Is there a bond in the 2pπu state of an electron and the charges 1.3 and 1.3?

An electron in ℝ³ has H = −½Δ − 1.3/r_A − 1.3/r_B in atomic units, with A and B fixed R apart. In ξ = (r_A+r_B)/R and η = (r_B−r_A)/R, the level that becomes 2p in the united atom, 2pπu, has axial angular momentum m = 1, no node in ξ and no node in η. With its energy E(R), does W = E + 1.69/R have a well, or dip under its limit at infinite R?

Bounds are rounded outwards (lower ones down, upper ones up), with R²E rounded down and distances after "good to" up. The percentage and the limit on t come from the printed numbers, and are rounded down.

At large R, 2pπu becomes the symmetric pair of n = 2 parabolic states with n₁ = 0, n₂ = 0, at −169/800. There W ≈ −0.2113 + 39/(100R) + 60/(13R³) (uncertified), which repels at long range through the charges 1.3 and 0.3 of the fragments.

With E = −2p²/R², 2r_Ar_B(H−E) is the sum of X = −∂(ξ²−1)∂ + 1/(ξ²−1) + p²(ξ²−1) − 2.6Rξ on ξ > 1 and Y = −∂(1−η²)∂ + 1/(1−η²) + p²(1−η²) on |η| < 1. X's lowest eigenvalue α and Y's lowest β grow with p and cancel at the level, so 2pπu lies above a trial energy exactly when α + β > 0 there. On Laguerre and Legendre series, X and Y are diagonal plus a sum of squares. Dropping the squares beyond a cut gives exact floors under α and β, and zeroing the coefficients beyond it gives ceilings. At R = 7, cuts at N Laguerre and L Legendre terms of the right parity give:
N | L | W ≥ | W ≤ | above −169/800?
2 | 2 | −0.1894 | −0.1700 | yes
2 | 3 | −0.1706 | −0.1704 | yes

By the virial theorem the product RE falls as R grows, with slope −⟨−½Δ⟩. So a floor under E at R keeps W ≥ −169/800 inwards as far as (RE + 1.69)/(−169/800). From R = 20:
E(20) ≥ −0.277, so RW ≥ 20×(−0.277) + 1.69 = −3.85, good to 18.3.
E(18.3) ≥ −0.283, so RW ≥ 18.3×(−0.283) + 1.69 = −3.4889, good to 16.6.
E(16.6) ≥ −0.29, so RW ≥ 16.6×(−0.29) + 1.69 = −3.124, good to 14.8.
E(14.8) ≥ −0.3, so RW ≥ 14.8×(−0.3) + 1.69 = −2.75, good to 13.1.
E(13.1) ≥ −0.312, so RW ≥ 13.1×(−0.312) + 1.69 = −2.3972, good to 11.4.
E(11.4) ≥ −0.329, so RW ≥ 11.4×(−0.329) + 1.69 = −2.0606, good to 9.8.
E(9.8) ≥ −0.351, so RW ≥ 9.8×(−0.351) + 1.69 = −1.7498, good to 8.3.
E(8.3) ≥ −0.38, so RW ≥ 8.3×(−0.38) + 1.69 = −1.464, good to 7.
E(7) ≥ −0.412, so RW ≥ 7×(−0.412) + 1.69 = −1.194, good to 5.7.
E(5.7) ≥ −0.456, so RW ≥ 5.7×(−0.456) + 1.69 = −0.9092, good to 4.4.
E(4.4) ≥ −0.513, so RW ≥ 4.4×(−0.513) + 1.69 = −0.5672, good to 2.7.
E(2.7) ≥ −0.621, so RW ≥ 2.7×(−0.621) + 1.69 = 0.0133, which isn't negative.
These 12 steps (60 ms) prove W ≥ −169/800 for all R ≤ 20. They exclude neither a well above −169/800 nor one beyond 20. The 0.39/R alone would allow steps of 0.39/(169/800) ≈ 1.85; the first is 1.7, and the shortest but the last 1.3.

As the lowest level of its symmetry, 2pπu also has a concave R²E, since in lengths scaled by R it is the minimum of expectation values that are linear in R. So its chords are floors, and 4 of them (with coefficients shown rounded) do the same work:
0 to 2: R²E from 0 to −2.722, so W ≥ 0.329/R ≥ 0.16450
2 to 5: R²E from −2.722 to −12.1, so W ≥ 3.53/R² − 1.436/R ≥ −0.14605
5 to 10: R²E from −12.1 to −34.76, so W ≥ 10.56/R² − 2.842/R ≥ −0.19122
10 to 20: R²E from −34.76 to −110.41, so W ≥ 40.89/R² − 5.875/R ≥ −0.21103

At R = 7, E ≤ −0.41185 lies at least 0.2 under −169/800, which is at least 82.8% of the repulsion 1.69/7. Multiplying both charges by t and dividing R by t multiplies E by t² and the repulsion by t³, so 2pπu would dip under its limit for t < 0.828.